Symmetry sectors of the Hubbard model on a triangle

The bonds ⟨ij⟩ are 1–2, 1–3, 2–3. N electrons hop with amplitude −t, and a doubly occupied site costs U. Enclose the lowest eigenvalue E₀, and find its symmetry, for
  (a) N = 2; t = 1; U = −2
  (b) N = 2; t = −1; U = 6
  (c) N = 2; t = −2; U = 3
  (d) N = 2; t = 1; U = 6

The distance from E₀ to the levels of any other sector is rounded down.

(a) Label an empty site 0 and a full one 2, and order the creation operators by site, ↑ before ↓. A symmetry relabels them, and reordering gives a sign. Take Sᶻ = 0, which every multiplet has. Split the 9 states by their signs under the site swap (1 2) and ↑ ↔ ↓. In a sector, the amplitudes of a few configurations fix the rest, and each row below gives Hψ at one of them.

Sector (+ +), on ↑0↓: one level, −1.

Sector (+ −), on 200, ↑↓0, ↑0↓, 002: [[−2, −2, −2, 0], [−2, 0, −2, 0], [−1, −1, −1, −1], [0, 0, −4, −2]]. Its characteristic polynomial is x⁴ + 5x³ − 4x² − 20x + 16 = (x² + x − 4)(x² + 4x − 4). The factor x² + 4x − 4 first vanishes at −2 − 2√2 ≈ −4.83 and x² + x − 4 first vanishes at −1/2 − √17/2 ≈ −2.56. The lowest root is −2 − 2√2 ≈ −4.8284.

Sector (− +), on ↑↓0, ↑0↓: [[0, −2], [−1, 1]]. Each diagonal entry, less the sizes of the rest of its row, gives the start of a Gershgorin disc: −2, 0. So no level is below −2.

Sector (− −), on 200, ↑0↓: [[−2, −2], [−1, 1]]. Gershgorin's discs start at −4, 0. So no level is below −4.

So E₀ = −2 − 2√2 ≈ −4.8284, in sector (+ −). Every level of the other sectors is at least 0.82 higher. Under ↑ ↔ ↓, total spin S has the sign (−1)^(N/2 − S), and only S = 0 and 1 occur. The spin is 0.

(b) Split the 9 states by their signs under the site swap (1 2) and ↑ ↔ ↓.

Sector (+ +), on ↑0↓: one level, 1.

Sector (+ −), on 200, ↑↓0, ↑0↓, 002: [[6, 2, 2, 0], [2, 0, 2, 0], [1, 1, 1, 1], [0, 0, 4, 6]]. Its polynomial is x⁴ − 13x³ + 36x² + 44x − 32 = (x² − 5x − 8)(x² − 8x + 4). The factor x² − 5x − 8 first vanishes at 5/2 − √57/2 ≈ −1.27 and x² − 8x + 4 first vanishes at 4 − 2√3 ≈ 0.54. The lowest root is 5/2 − √57/2 ≈ −1.2749.

Sector (− +), on ↑↓0, ↑0↓: [[0, 2], [1, −1]]. Its polynomial is x² + x − 2 = (x − 1)(x + 2). The lowest root is −2.

Sector (− −), on 200, ↑0↓: [[6, 2], [1, −1]]. Its polynomial is x² − 5x − 8. The lowest root is 5/2 − √57/2 ≈ −1.2749.

So E₀ = −2, in sector (− +). Every level of the other sectors is at least 0.72 higher. The spin is 1.

(c) Split the 9 states by their signs under the site swap (1 2) and ↑ ↔ ↓.

Sector (+ +), on ↑0↓: one level, 2.

Sector (+ −), on 200, ↑↓0, ↑0↓, 002: [[3, 4, 4, 0], [4, 0, 4, 0], [2, 2, 2, 2], [0, 0, 8, 3]]. Its polynomial is x⁴ − 8x³ − 27x² + 118x + 280 = (x² − 7x − 20)(x² − x − 14). The factor x² − x − 14 first vanishes at 1/2 − √57/2 ≈ −3.27 and x² − 7x − 20 first vanishes at 7/2 − √129/2 ≈ −2.18. The lowest root is 1/2 − √57/2 ≈ −3.2749.

Sector (− +), on ↑↓0, ↑0↓: [[0, 4], [2, −2]]. Its polynomial is x² + 2x − 8 = (x − 2)(x + 4). The lowest root is −4.

Sector (− −), on 200, ↑0↓: [[3, 4], [2, −2]]. Its polynomial is x² − x − 14. The lowest root is 1/2 − √57/2 ≈ −3.2749.

So E₀ = −4, in sector (− +). Every level of the other sectors is at least 0.72 higher. The spin is 1.

(d) Split the 9 states by their signs under the site swap (1 2) and ↑ ↔ ↓.

Sector (+ +), on ↑0↓: one level, −1.

Sector (+ −), on 200, ↑↓0, ↑0↓, 002: [[6, −2, −2, 0], [−2, 0, −2, 0], [−1, −1, −1, −1], [0, 0, −4, 6]]. Its polynomial is x⁴ − 11x³ + 12x² + 124x − 80 = (x² − 4x − 20)(x² − 7x + 4). The factor x² − 4x − 20 first vanishes at 2 − 2√6 ≈ −2.90 and x² − 7x + 4 first vanishes at 7/2 − √33/2 ≈ 0.63. The lowest root is 2 − 2√6 ≈ −2.8990.

Sector (− +), on ↑↓0, ↑0↓: [[0, −2], [−1, 1]]. Gershgorin's discs start at −2, 0. So no level is below −2.

Sector (− −), on 200, ↑0↓: [[6, −2], [−1, 1]]. Gershgorin's discs start at 4, 0. So no level is below 0.

So E₀ = 2 − 2√6 ≈ −2.8990, in sector (+ −). Every level of the other sectors is at least 0.89 higher. The spin is 0.